The ground-state spin of Fe₄Cu₄ as a cubane with a dangling site on each vertex

Sites 1, 2, 3, 4 are Fe³⁺ (s = 5/2); sites 5, 6, 7, 8 are Cu²⁺ (s = 1/2). H = Σ J Sᵢ·Sⱼ over 10 bonds (model values, cm⁻¹):
J = 60 on 1–5, 2–6, 3–7, 4–8
J = 50 on 1–2, 1–3, 1–4, 2–3, 2–4, 3–4
Without diagonalizing, which total spin from 0 to 12 has the least energy E(S)? M is the total Sᶻ.

Bounds are rounded outwards (lower ones down, upper ones up). Differences and the percentage come from the printed bounds.

Lieb–Mattis fails on the loop 1–2–3–1, with its 3 antiferromagnetic bonds. A best collinear state turns 3, 4, 5, 6 down and frustrates 1–2, 3–4, for an energy −2175 + 2×625 = −925 and |M| = 0.

S(A) sums the spins on the sites A, and a ⊗ b → c gives the sizes of two spins and of their sum. In a coupled state Sᵢ acts as gᵢS(A) (projection theorem), with g = 1 at first. Joining A to B adds the energy K times the product S(A)·S(B), where K = Σ J gᵢgⱼ over the bonds between them:
  S₃ with S₇, 5/2 ⊗ 1/2 → 2: product (6 − 8.75 − 0.75)/2 = −1.75, K = 60, energy −105; g scales by (8.75 − 1.75)/6 = 7/6 and −1/6.
  S₄ with S₈, 5/2 ⊗ 1/2 → 2: product (6 − 8.75 − 0.75)/2 = −1.75, K = 60, energy −105; g scales by (8.75 − 1.75)/6 = 7/6 and −1/6.
  S(3,7) with S₅, 2 ⊗ 1/2 → 5/2: product (8.75 − 6 − 0.75)/2 = 1, K = 0, energy 0; g scales by (6 + 1)/8.75 = 4/5 and 1/5.
  S₂ with S(4,8), 5/2 ⊗ 2 → 1/2: product (0.75 − 8.75 − 6)/2 = −7, K = 50×(7/6) = 175/3, energy −1225/3; g scales by (8.75 − 7)/0.75 = 7/3 and −4/3.
  S₁ with S(3,5,7), 5/2 ⊗ 5/2 → 0: product (0 − 8.75 − 8.75)/2 = −8.75, K = 50×(14/15) + 60×(1/5) = 176/3, energy −1540/3.
  S(2,4,8) with S₆, 1/2 ⊗ 1/2 → 0: product (0 − 0.75 − 0.75)/2 = −0.75, K = 60×(7/3) = 140, energy −105.
So min E ≤ −3×105 − 1225/3 − 1540/3 = −3710/3, with S = 0. A matrix-product state certifies E(0) ≤ −1242.5. Any sector with a lower bound above that is out.

Split H − 100M into solvable pieces, whose minima add up to a lower bound. M′ is a piece's own M:
  60 S₁·S₅ is least at 5/2 ⊗ 1/2 → 2: 60×(−1.75) = −105; likewise S₂·S₆, S₃·S₇ and S₄·S₈
  25 S(1,2,3,4)² − 100M′ is least at spin 1: 25×2 − 100×1 = −50
The pieces' fields total 100 on 1, 2, 3, 4; 0 on 5, 6, 7, 8. The field missing on single spins costs at most 4×100×(1/2) = 200. Subtract the squares' s(s+1) terms, 875. The sum is −4×105 − 50 − 200 − 875 = −1545, so at M = S, E(S) ≥ −1545 + 100S. That reaches −1242.5 at S ≈ 3.03, and excludes S ≥ 4.

A moment bound minimizes ⟨H⟩ requiring only ⟨O†O⟩ ≥ 0 for spin polynomials O of a given degree (at degree 3, scalars and vectors on connected sites), and that S² acts as S(S+1) in the moments used. Optimality adds two facts about a sector's lowest state: ⟨[H, Sᵢ·Sⱼ×Sₖ]⟩ = 0, and ⟨[O, [H, O]]⟩ ≥ 0 for O = Σ c Sᵢ·Sⱼ. Certified bounds on E(S) (costs are for S = 0), with a dash where one wasn't run:
S | multiplets | degree 1 (4 moments, <0.1 s) ≥ | degree 2 (27, <0.1 s) ≥ | + optimality (27, <0.1 s) ≥ | + degree 3 (69, 0.2 s) ≥ | trial ≤
0 | 78 | −1489.9 | −1243.3 | −1243.3 | −1242.7 | −1242.5
1 | 216 | −1455.9 | −1202.7 | −1202.7 | −1202.2 | −1200.0
2 | 312 | −1387.1 | −1121.0 | – | – | –
3 | 360 | −1282.1 | −997.2 | – | – | –
The spins not listed are already excluded.

Degree 1 removes none; degree 2 removes S = 1, 2 and 3. E(0) is enclosed to 0.2 cm⁻¹ (0.016% of 1242.5). So the ground state has S = 0, as the collinear state suggests. The lowest level of another spin lies between −1202.2 + 1242.5 = 40.3 and −1200 + 1242.7 = 42.7 cm⁻¹ higher.

Uncertified, symmetrized ⟨Sᵢ·Sⱼ⟩ at S = 0 in the last relaxation (trial state in brackets), for one bond of each symmetry class: −2.76 (−2.76) on 1–2, −1.73 (−1.73) on 1–5.